A particle in a polyiamond of 23 triangles

·· ·· ·· ·· ▲A ▼B ·· ·· ··
·· ·· ▼C ▲D ▼E ▲F ▼G ▲H ▼I
·· ▼J ▲K ▼L ▲M ▼N ▲O ▼P ▲Q
▼R ▲S ▼T ·· ▼U ·· ▼V ▲W ··

These equilateral triangles of side 1 are joined along their common edges. Bound the lowest eigenvalue λ₁ of the continuum −∇² with hard walls. Then enclose the next levels.

Bounds are rounded outwards (lower ones down, upper ones up), and the tabulated levels μ are rounded down. Gaps and ratios come from the printed bounds.

The area is 23√3/4, so Faber–Krahn gives λ₁ ≥ 1.824. Along the three lattice directions, chord lengths ℓ are at most (4, 4, 4) in E; (4, 4, 3) in D, F, L, N and O; (4, 3, 3) in M. Each chord costs at least π²/ℓ², |∇ψ|² is 2/3 of the three squared derivatives' sum, and no triangle, listed or not, has a smaller Σ1/ℓ² than the first, so λ₁ ≥ (2π²/3)(1/16 + 1/16 + 1/16) ≥ 1.233.

Crouzeix–Raviart functions are linear on each triangle and match only at edge midpoints. Their lowest level μ obeys μu = 16u − 4s, where s sums u over the other edges of an edge's two triangles. By Collatz–Wielandt, the largest s/u for any positive u on the 24 inner edges bounds μ from below:

edge | u | s | s/u ≤
AB | 15 | 51 | 3.400
AE | 51 | 15 + 75 + 83 = 173 | 3.393
CD | 45 | 75 + 78 = 153 | 3.400
DE | 75 | 51 + 45 + 78 + 83 = 257 | 3.427
DL | 78 | 45 + 75 + 64 + 83 = 267 | 3.424
EF | 83 | 51 + 75 + 64 + 95 = 285 | 3.434
FG | 64 | 83 + 95 + 41 = 219 | 3.422
FN | 95 | 83 + 64 + 92 + 87 = 326 | 3.432
GH | 41 | 64 + 26 + 48 = 138 | 3.366
HI | 26 | 41 + 48 = 89 | 3.424
HP | 48 | 41 + 26 + 63 + 33 = 163 | 3.396
JK | 28 | 64 + 30 = 94 | 3.358
KL | 64 | 78 + 28 + 30 + 83 = 219 | 3.422
KT | 30 | 28 + 64 + 10 = 102 | 3.400
LM | 83 | 78 + 64 + 92 + 51 = 285 | 3.434
MN | 92 | 95 + 83 + 51 + 87 = 316 | 3.435
MU | 51 | 83 + 92 = 175 | 3.432
NO | 87 | 95 + 92 + 63 + 48 = 298 | 3.426
OP | 63 | 48 + 87 + 48 + 33 = 216 | 3.429
OV | 48 | 87 + 63 + 14 = 164 | 3.417
PQ | 33 | 48 + 63 = 111 | 3.364
RS | 3 | 10 | 3.334
ST | 10 | 30 + 3 = 33 | 3.300
VW | 14 | 48 | 3.429

So μ ≥ 16 − 4×79/23 = 52/23, from MN. Liu's bound 1/λ₁ ≤ 1/μ + (0.1893h)² allows for what such functions miss on triangles of side h. With h = 1 it gives λ₁ ≥ 2.091. From above, take a continuous piecewise linear ψ with these values on the lattice with h = 1/2, where dots lie on the wall:

                     ·   ·   ·
                   ·   1   ·
         ·   ·   ·   6   ·   ·   ·   ·   ·
           ·   5  12  15  13   9   4   ·
     ·   ·   ·  11  18  20  17  10   ·
       ·   2   6  12  15  15  11   4   ·
 ·   ·   ·   2   ·   6   ·   6   ·   ·   ·
   ·   0   0   ·   ·   ·   ·   1   ·
     ·   ·   ·       ·       ·   ·   ·

With Σψ² = 2779 and Σψψ′ = 6475 over neighbouring pairs, λ₁ ≤ 32(8337 − 6475)/(8337 + 6475) ≤ 4.023. On finer meshes, the same two methods give:

h | edges | μ | lower | upper | gap/upper | time
1/2 | 117 | 2.9206 | 2.846 | 4.014 | 29% | 9 ms
1/4 | 510 | 3.1817 | 3.159 | 3.594 | 12% | 20 ms
1/8 | 2124 | 3.2897 | 3.283 | 3.455 | 5.0% | 40 ms
1/16 | 8664 | 3.3347 | 3.333 | 3.403 | 2.1% | 0.5 s (also bounding λ₂ to λ₉)

The finest mesh also proves λ₂ ≥ ρ = 6.07. For a normalized trial state u of energy Λ < ρ and a field σ with div σ = −Λu, let η² = ∫|σ − ∇u|². Lehmann–Goerisch gives 1/λ₁ ≤ 1/Λ + ρη²/(Λ²(ρ − Λ)).

degree | triangles | η² | lower | upper Λ | gap/upper | time
2 | 92 | 0.131 | 3.17 | 3.46 | 8.4% | 10 ms
4 | 92 | 0.0343 | 3.312 | 3.38891 | 2.3% | 20 ms
2 | 260, graded | 0.018 | 3.343 | 3.384 | 1.2% | 20 ms
4 | 428, graded | 0.000161 | 3.36751 | 3.36788 | 0.011% | 70 ms

With λ₆ ≥ 13 and five trial states of degree 4, the matrix form of the same bound gives:

level | Liu, h = 1/16 | lower | upper | upper over λ₁'s
2 | 6.079 | 6.13014 | 6.13099 | 1.82
3 | 9.261 | 9.3790 | 9.3831 | 2.79
4 | 10.55 | 10.6518 | 10.6563 | 3.16
5 | 12.42 | 12.507 | 12.529 | 3.72